A sum of squares for free fermions on an infinite decorated chain of four sites per cell

The c are fermion operators, and n = c†c. The number of particles is free. H is the sum of h over all shifts of the site numbers by multiples of 4. Enclose the ground-state energy per cell, e₀, for
  (a) h = −2n₂ − (c†₁c₂ + 2c†₁c₃ + c†₂c₄ + c†₃c₆ + h.c.)
  (b) h = −n₄ − (c†₁c₂ + c†₁c₃ + c†₂c₄ + c†₃c₆ + h.c.)

Bounds are rounded outwards (lower ones down, upper ones up). Percentages come from the rounded numbers as printed.

(a) The aim is to write the energy as a constant plus squares A†A, whose means cannot be negative. H is unchanged by complex conjugation and shifts. Average the ground state over the group that these generate, and write ≃ between operators that then have equal means. Then h ≃ −2n₂ − 2c†₁c₂ − 4c†₁c₃ − 2c†₂c₄ − 2c†₃c₆. Take
  A₁ = 3c₁ − c₂ − 3c₃ + c₆
    A₁†A₁ = 9n₁ + n₂ + 9n₃ + n₆ − (3c†₁c₂ + 9c†₁c₃ − 3c†₁c₆ − 3c†₂c₃ + c†₂c₆ + 3c†₃c₆ + h.c.) ≃ 9n₁ + 2n₂ + 9n₃ − 6c†₁c₂ − 18c†₁c₃ + 6c†₁c₆ + 6c†₂c₃ − 2c†₂c₆ − 6c†₃c₆
  A₂ = c₂ − 2c₃ − 2c₅ + 4c₆ − 5c₈
    A₂†A₂ = n₂ + 4n₃ + 4n₅ + 16n₆ + 25n₈ − (2c†₂c₃ + 2c†₂c₅ − 4c†₂c₆ + 5c†₂c₈ − 4c†₃c₅ + 8c†₃c₆ − 10c†₃c₈ + 8c†₅c₆ − 10c†₅c₈ + 20c†₆c₈ + h.c.) ≃ 4n₁ + 17n₂ + 4n₃ + 25n₄ − 16c†₁c₂ + 20c†₁c₄ − 4c†₂c₃ − 40c†₂c₄ − 4c†₂c₅ + 8c†₂c₆ − 10c†₂c₈ + 8c†₃c₅ − 16c†₃c₆ + 20c†₃c₈
  A₃ = 3c†₁ + c†₂ + 3c†₃ + c†₆
    A₃†A₃ = 20 − 9n₁ − n₂ − 9n₃ − n₆ − (3c†₁c₂ + 9c†₁c₃ + 3c†₁c₆ + 3c†₂c₃ + c†₂c₆ + 3c†₃c₆ + h.c.) ≃ 20 − 9n₁ − 2n₂ − 9n₃ − 6c†₁c₂ − 18c†₁c₃ − 6c†₁c₆ − 6c†₂c₃ − 2c†₂c₆ − 6c†₃c₆
  A₄ = c†₂ − 2c†₃ − 2c†₅ − 14c†₆ − 5c†₈
    A₄†A₄ = 230 − n₂ − 4n₃ − 4n₅ − 196n₆ − 25n₈ + (2c†₂c₃ + 2c†₂c₅ + 14c†₂c₆ + 5c†₂c₈ − 4c†₃c₅ − 28c†₃c₆ − 10c†₃c₈ − 28c†₅c₆ − 10c†₅c₈ − 70c†₆c₈ + h.c.) ≃ 230 − 4n₁ − 197n₂ − 4n₃ − 25n₄ − 56c†₁c₂ − 20c†₁c₄ + 4c†₂c₃ − 140c†₂c₄ + 4c†₂c₅ + 28c†₂c₆ + 10c†₂c₈ − 8c†₃c₅ − 56c†₃c₆ − 20c†₃c₈
Let W = 9A₁†A₁ + A₂†A₂ + 9A₃†A₃ + A₄†A₄, and compare it with the energy term by term:
operator | coefficient in W | in 90h
c†₁c₂ | 9·(−6) − 16 + 9·(−6) − 56 = −180 | −180
c†₁c₃ | 9·(−18) + 9·(−18) = −324 | −360
c†₂c₄ | −40 − 140 = −180 | −180
c†₃c₆ | 9·(−6) − 16 + 9·(−6) − 56 = −180 | −180
n₂ | 9·2 + 17 + 9·(−2) − 197 = −180 | −180
n₁ | 9·9 + 4 + 9·(−9) − 4 = 0 | 0
c†₁c₆ | 9·6 + 9·(−6) = 0 | 0
c†₂c₃ | 9·6 − 4 + 9·(−6) + 4 = 0 | 0
c†₂c₆ | 9·(−2) + 8 + 9·(−2) + 28 = 0 | 0
n₃ | 9·9 + 4 + 9·(−9) − 4 = 0 | 0
c†₂c₅ | −4 + 4 = 0 | 0
c†₂c₈ | −10 + 10 = 0 | 0
c†₃c₅ | 8 − 8 = 0 | 0
c†₃c₈ | 20 − 20 = 0 | 0
c†₁c₄ | 20 − 20 = 0 | 0
n₄ | 25 − 25 = 0 | 0
1 | 9·20 + 230 = 410 | 0
So 90h ≃ W − 410 − 36c†₁c₃. As ⟨W⟩ ≥ 0 and products of n's have means in [0, 1] and the other terms in [−½, ½], e₀ ≥ (−410 − 18)/90 = −214/45 ≥ −4.7556.

For an upper bound, take the state (unnormalized; a ket lists its sites' occupations, and its own creation operators stand in the order of those sites), repeated every four sites:
  |1100⟩ + 5|1010⟩ + 2|1001⟩ + 5|0110⟩ + 2|0101⟩ + |0011⟩ on sites 1, 3, 6 and 8, with ⟨c†₁c₃⟩ = 29/60, ⟨c†₆c₈⟩ = 1/3, ⟨c†₃c₆⟩ = 7/60, ⟨n₆⟩ = 17/20
The blocks are created one after another. Between two of them, hopping has mean 0, and densities are independent. This gives −4·(29/60) − 2·(1/3) − 2·(7/60) = −17/6 from the hopping and −2·(17/20) = −17/10 from the site terms. So ⟨h⟩ = −68/15 ≤ −4.5333.

Hence −4.7556 ≤ e₀ ≤ −4.5333, a gap of 7.8% of the energy that the trial state gains by hopping (2.833). A ring of 12 sites gives −4.668 (uncertified).

(b) Average as before. Then h ≃ −n₄ − 2c†₁c₂ − 2c†₁c₃ − 2c†₂c₄ − 2c†₃c₆. Take
  A₁ = 2c₁ − 5c₃ − c₄ − 6c₅ + 8c₆ + 2c₇ − 4c₈
    A₁†A₁ = 4n₁ + 25n₃ + n₄ + 36n₅ + 64n₆ + 4n₇ + 16n₈ − (10c†₁c₃ + 2c†₁c₄ + 12c†₁c₅ − 16c†₁c₆ − 4c†₁c₇ + 8c†₁c₈ − 5c†₃c₄ − 30c†₃c₅ + 40c†₃c₆ + 10c†₃c₇ − 20c†₃c₈ − 6c†₄c₅ + 8c†₄c₆ + 2c†₄c₇ − 4c†₄c₈ + 48c†₅c₆ + 12c†₅c₇ − 24c†₅c₈ − 16c†₆c₇ + 32c†₆c₈ + 8c†₇c₈ + h.c.) ≃ 40n₁ + 64n₂ + 29n₃ + 17n₄ − 96c†₁c₂ − 44c†₁c₃ + 44c†₁c₄ − 24c†₁c₅ + 32c†₁c₆ + 8c†₁c₇ − 16c†₁c₈ + 32c†₂c₃ − 64c†₂c₄ − 6c†₃c₄ + 60c†₃c₅ − 80c†₃c₆ − 20c†₃c₇ + 40c†₃c₈ + 12c†₄c₅ − 16c†₄c₆ − 4c†₄c₇ + 8c†₄c₈
  A₂ = 4c₁ − 3c₃ − 2c₄ + 6c₅ − 6c₇
    A₂†A₂ = 16n₁ + 9n₃ + 4n₄ + 36n₅ + 36n₇ − (12c†₁c₃ + 8c†₁c₄ − 24c†₁c₅ + 24c†₁c₇ − 6c†₃c₄ + 18c†₃c₅ − 18c†₃c₇ + 12c†₄c₅ − 12c†₄c₇ + 36c†₅c₇ + h.c.) ≃ 52n₁ + 45n₃ + 4n₄ − 96c†₁c₃ − 16c†₁c₄ + 48c†₁c₅ − 48c†₁c₇ + 12c†₃c₄ − 36c†₃c₅ + 36c†₃c₇ − 24c†₄c₅ + 24c†₄c₇
  A₃ = 2c†₃ + 3c†₅ + 4c†₆ + c†₇ + 4c†₈
    A₃†A₃ = 46 − 4n₃ − 9n₅ − 16n₆ − n₇ − 16n₈ − (6c†₃c₅ + 8c†₃c₆ + 2c†₃c₇ + 8c†₃c₈ + 12c†₅c₆ + 3c†₅c₇ + 12c†₅c₈ + 4c†₆c₇ + 16c†₆c₈ + 4c†₇c₈ + h.c.) ≃ 46 − 9n₁ − 16n₂ − 5n₃ − 16n₄ − 24c†₁c₂ − 6c†₁c₃ − 24c†₁c₄ − 8c†₂c₃ − 32c†₂c₄ − 8c†₃c₄ − 12c†₃c₅ − 16c†₃c₆ − 4c†₃c₇ − 16c†₃c₈
  A₄ = 4c†₁ + 4c†₃ − 2c†₄ + 2c†₆ − c†₇ − c†₈
    A₄†A₄ = 42 − 16n₁ − 16n₃ − 4n₄ − 4n₆ − n₇ − n₈ − (16c†₁c₃ − 8c†₁c₄ + 8c†₁c₆ − 4c†₁c₇ − 4c†₁c₈ − 8c†₃c₄ + 8c†₃c₆ − 4c†₃c₇ − 4c†₃c₈ − 4c†₄c₆ + 2c†₄c₇ + 2c†₄c₈ − 2c†₆c₇ − 2c†₆c₈ + c†₇c₈ + h.c.) ≃ 42 − 16n₁ − 4n₂ − 17n₃ − 5n₄ − 32c†₁c₃ + 16c†₁c₄ − 16c†₁c₆ + 8c†₁c₇ + 8c†₁c₈ + 4c†₂c₃ + 4c†₂c₄ + 14c†₃c₄ − 16c†₃c₆ + 8c†₃c₇ + 8c†₃c₈ + 8c†₄c₆ − 4c†₄c₇ − 4c†₄c₈
  A₅ = c†₁ − 4c†₄
    A₅†A₅ = 17 − n₁ − 16n₄ + (4c†₁c₄ + h.c.) ≃ 17 − n₁ − 16n₄ + 8c†₁c₄
Let W = 2A₁†A₁ + A₂†A₂ + 7A₃†A₃ + 4A₄†A₄ + 4A₅†A₅:
operator | in W | in 180h
c†₁c₂ | 2·(−96) + 7·(−24) = −360 | −360
c†₁c₃ | 2·(−44) − 96 + 7·(−6) + 4·(−32) = −354 | −360
c†₂c₄ | 2·(−64) + 7·(−32) + 4·4 = −336 | −360
c†₃c₆ | 2·(−80) + 7·(−16) + 4·(−16) = −336 | −360
n₄ | 2·17 + 4 + 7·(−16) + 4·(−5) + 4·(−16) = −158 | −180
n₁ | 2·40 + 52 + 7·(−9) + 4·(−16) + 4·(−1) = 1 | 0
c†₁c₄ | 2·44 − 16 + 7·(−24) + 4·16 + 4·8 = 0 | 0
c†₁c₅ | 2·(−24) + 48 = 0 | 0
c†₁c₆ | 2·32 + 4·(−16) = 0 | 0
c†₁c₇ | 2·8 − 48 + 4·8 = 0 | 0
c†₁c₈ | 2·(−16) + 4·8 = 0 | 0
n₃ | 2·29 + 45 + 7·(−5) + 4·(−17) = 0 | 0
c†₃c₄ | 2·(−6) + 12 + 7·(−8) + 4·14 = 0 | 0
c†₃c₅ | 2·60 − 36 + 7·(−12) = 0 | 0
c†₃c₇ | 2·(−20) + 36 + 7·(−4) + 4·8 = 0 | 0
c†₃c₈ | 2·40 + 7·(−16) + 4·8 = 0 | 0
c†₄c₅ | 2·12 − 24 = 0 | 0
c†₄c₆ | 2·(−16) + 4·8 = 0 | 0
c†₄c₇ | 2·(−4) + 24 + 4·(−4) = 0 | 0
c†₄c₈ | 2·8 + 4·(−4) = 0 | 0
n₂ | 2·64 + 7·(−16) + 4·(−4) = 0 | 0
c†₂c₃ | 2·32 + 7·(−8) + 4·4 = 24 | 0
1 | 7·46 + 4·42 + 4·17 = 558 | 0
So 180h ≃ W − 558 − n₁ − 22n₄ − 6c†₁c₃ − 24c†₂c₃ − 24c†₂c₄ − 24c†₃c₆. Thus e₀ ≥ (−558 − 1 − 22 − 3 − 12 − 12 − 12)/180 = −31/9 ≥ −3.4445.

For an upper bound, take the state, repeated every four sites:
  |1100⟩ + 2|1010⟩ + 3|1001⟩ + 2|0110⟩ + 4|0101⟩ + 2|0011⟩ on sites 1, 3, 6 and 8, with ⟨c†₁c₃⟩ = 8/19, ⟨c†₆c₈⟩ = 7/19, ⟨c†₃c₆⟩ = 5/19, ⟨n₈⟩ = 29/38
This gives −2·(8/19) − 2·(7/19) − 2·(5/19) = −40/19 from the hopping and −29/38 from the site terms. So ⟨h⟩ = −109/38 ≤ −2.8684.

Hence −3.4445 ≤ e₀ ≤ −2.8684, a gap of 27% of the energy that the trial state gains by hopping (2.105). A ring of 12 sites gives −3.101.